Bounds on the magnetization curve of the mixed-spin (1/2, 1) Heisenberg antiferromagnet on the pendant-spin NiAs net, J = (1, 1, 1/4)

Spins 1/2 (A and C sites) and 1 (B and D sites) sit on the infinite NiAs net with one extra site hanging from every site. Its 3D cell has eight sites (A1, A2, B1, B2, C1, C2, D1, D2), and B1(−1,0,0) is B1 shifted by (−1,0,0) cells. Each cell's 16 bonds form three symmetry classes:
class 1, J₁ = 1: A1–B1, A1–B1(−1,0,0), A1–B1(0,1,0), A1–B2, A1–B2(1,0,0), A1–B2(0,−1,0), A2–B1, A2–B1(−1,0,0), A2–B1(0,1,0), A2–B2(0,0,1), A2–B2(1,0,1), A2–B2(0,−1,1) (making a connected net)
class 2, J₂ = 1: A1–C2, A2–C1 (to the pendant sites, making dimers)
class 3, J₃ = 1/4: B1–D2, B2–D1 (to the pendant sites, making dimers)
H = Σ J Sᵢ·Sⱼ − h Σ Sᶻᵢ counts each bond once, with ħ = 1. Bound the ground-state energy per site e at every h ≥ 0, and the field h* at which all spins become polarized.

Decimal bounds and ranges are rounded outwards (lower ends down, upper ends up). Gaps come from the rounded bounds.

Let c₁, c₂, c₃ be the mean of ⟨S·S⟩ over each class, and m that of ⟨Sᶻ⟩, which by site letter is m = (1/4)m(A) + (1/4)m(B) + (1/4)m(C) + (1/4)m(D). Then e = (3/2)c₁ + (1/4)c₂ + (1/16)c₃ − hm. A piece with total spin T has Tᶻ ≤ T, so any rising line under its levels, plotted against T, is an operator inequality in Tᶻ. Averaged over the piece's symmetry copies, it holds for these means in any state. S₁, S₂, … are a piece's spins as listed, and a sum of spins shares its letter with its quantum number.

The bond A1–B1 has levels −1, 1/2 at T = 1/2, 3/2, so c₁ ≥ max[−1, (3/2)m(A) + (3/2)m(B) − 7/4].
The bond A1–C2 has levels −3/4, 1/4 at T = 0, 1, so c₂ ≥ max[−3/4, m(A) + m(C) − 3/4].
The bond B1–D2 has levels −2, −1, 1 at T = 0, 1, 2, so c₃ ≥ max[−2, m(B) + m(D) − 2, 2m(B) + 2m(D) − 3].
(a) On the seven-arm star {A1, C2, B1, B2, B1(−1,0,0), B1(0,1,0), B2(1,0,0), B2(0,−1,0)}, K = S₂+…+S₈ and T = S₁+K give S₁·K = (1/2)T(T+1) − (1/2)K(K+1) − 3/8. Its lowest level for each T is −3/4, −5/4, −7/4, −9/4, −11/4, −13/4, −15/4, 13/4 at T = 0, 1, 2, 3, 4, 5, 6, 7, and Tᶻ averages to m(A) + 6m(B) + m(C). So
  6c₁ + c₂ ≥ max[−15/4, 7m(A) + 42m(B) + 7m(C) − 183/4].
(b) On the two-arm star {A1, C2, B1}, K = S₂+S₃ and T = S₁+K give S₁·K = (1/2)T(T+1) − (1/2)K(K+1) − 3/8. Its lowest level for each T is −3/4, −5/4, 3/4 at T = 0, 1, 2, and Tᶻ averages to m(A) + m(B) + m(C). So
  c₁ + c₂ ≥ max[−5/4, 2m(A) + 2m(B) + 2m(C) − 13/4].
(c) On the six-arm star {A1, B1, B2, B1(−1,0,0), B1(0,1,0), B2(1,0,0), B2(0,−1,0)}, K = S₂+…+S₇ and T = S₁+K give S₁·K = (1/2)T(T+1) − (1/2)K(K+1) − 3/8. Its lowest level for each T is −1, −3/2, −2, −5/2, −3, −7/2, 3 at T = 1/2, 3/2, 5/2, 7/2, 9/2, 11/2, 13/2, and Tᶻ averages to m(A) + 6m(B). So
  6c₁ ≥ max[−7/2, (13/2)m(A) + 39m(B) − 157/4].

Minimizing e under these, with c₁ ≤ 1/2, c₂ ≤ 1/4, c₃ ≤ 1, |m(A)| ≤ 1/2, |m(B)| ≤ 1, |m(C)| ≤ 1/2 and |m(D)| ≤ 1, gives a broken line:
h | optimal c₁, c₂, c₃ | optimal m(A), m(B), m(C), m(D) | e ≥
0 to 1/4 | −7/12, −1/4, −2 | 5/72, 17/24, 31/72, −17/24 | −17/16 − (1/8)h
1/4 to 1/2 | −7/12, −1/4, −1 | 5/72, 17/24, 31/72, 7/24 | −1 − (3/8)h
1/2 to 3/2 | −7/12, −1/4, 5/12 | 5/72, 17/24, 31/72, 1 | −175/192 − (53/96)h
3/2 to 39/4 | −7/12, −1/9, 5/18 | 5/36, 23/36, 1/2, 1 | −85/96 − (41/72)h
above 39/4 | 1/2, 1/4, 1 | 1/2, 1, 1/2, 1 | 7/8 − (3/4)h
As e is concave in h, and its slope is at least −3/4, only the corners need proof, each by a positive combination of the inequalities:
  h = 0: e = (1/16)c₃ + (1/4)(6c₁ + c₂) ≥ −1/8 − 15/16 = −17/16
  h = 1/4: e = (1/16)(c₂ − m(A) − m(C)) + (1/16)(c₃ − m(B) − m(D)) + (3/16)(6c₁ + c₂) + (3/8)c₁ ≥ −3/64 − 1/8 − 45/64 − 7/32 = −35/32
  h = 1/2: e = (1/8)(c₂ − m(A) − m(C)) + (1/16)(c₃ − 2m(B) − 2m(D)) + (1/8)(6c₁ + c₂) + (3/4)c₁ ≥ −3/32 − 3/16 − 15/32 − 7/16 = −19/16
  h = 3/2: e = (1/4)(−m(D)) + (1/8)(c₂ − m(A) − m(C)) + (1/16)(c₃ − 2m(B) − 2m(D)) + (1/8)(c₁ + c₂ − 2m(A) − 2m(B) − 2m(C)) + (11/8)c₁ ≥ −1/4 − 3/32 − 3/16 − 13/32 − 77/96 = −167/96
  h = 39/4: e = (33/16)(−m(C)) + (37/16)(−m(D)) + (11/16)(2c₁ − 3m(A) − 3m(B)) + (1/8)(c₂ − m(A) − m(C)) + (1/16)(c₃ − 2m(B) − 2m(D)) + (1/8)(c₁ + c₂ − 2m(A) − 2m(B) − 2m(C)) ≥ −33/32 − 37/16 − 77/32 − 3/32 − 3/16 − 13/32 = −103/16

Trial states give upper bounds. In the cone state the spins have azimuth 0° at A1, 0° at A2, 180° at B1, 180° at B2, 180° at C1, 180° at C2, 0° at D1, 0° at D2 in every cell, and one polar angle θ. So e ≤ −(7/8) sin²θ + (7/8) cos²θ − (3/4)h cos θ, which is least at cos θ = (3/14)h, up to 1.
State 1 has A1, A2, D1 and D2 down and the rest up: c₁ = −1/2, c₂ = −1/4, c₃ = −1 and m = 0, so e ≤ −7/8.
State 2 has A1 and A2 down and the rest up: c₁ = −1/2, c₂ = −1/4, c₃ = 1 and m = 1/2, so e ≤ −3/4 − (1/2)h.
State 3 has all spins up: c₁ = 1/2, c₂ = 1/4, c₃ = 1 and m = 3/4, so e ≤ 7/8 − (3/4)h.

The pieces are added one at a time below. Gaps are relative to 0.875, the size of the trial energy at h = 0. The last column is what the inequalities allow once e is at most the trial energy, before that is rounded.
h | e ≥ from bonds | with (a) | with (b) | with (c) | e ≤ | gap | m over its saturated value
0 | −1.813 | −1.063 | −1.063 | −1.063 | −0.875 (state 1) | 21% | ≤ 0.77
2 | −2.625 | −2.084 | −2.084 | −2.025 | −1.750 (state 2) | 31% | 0.50 to 0.81
4 | −3.625 | −3.195 | −3.195 | −3.164 | −2.750 (state 2) | 47% | 0.59 to 0.86
6 | −4.625 | −4.324 | −4.316 | −4.303 | −3.750 (state 2) | 63% | 0.62 to 0.96
8 | −5.625 | −5.471 | −5.448 | −5.441 | −5.125 (state 3) | 36% | 0.70 to 1.00

Above h = 39/4 the lower bound equals the polarized state's energy, so h* ≤ 39/4. The cone is lower than that state up to h = 14/3. Small tilts εu, with u = 2, 2, −1, −1, 0, 0, 0, 0 on A1, A2, B1, B2, C1, C2, D1, D2, do better. As Σ(uᵢ − uⱼ)² is 108, 8 and 2 by class, they change a cell's energy by ε²/2 times hΣSᵢuᵢ² − ΣJSᵢSⱼ(uᵢ − uⱼ)² = 6h − 113/2, which is negative for h < 113/12. So 9.416 ≤ h* ≤ 9.750.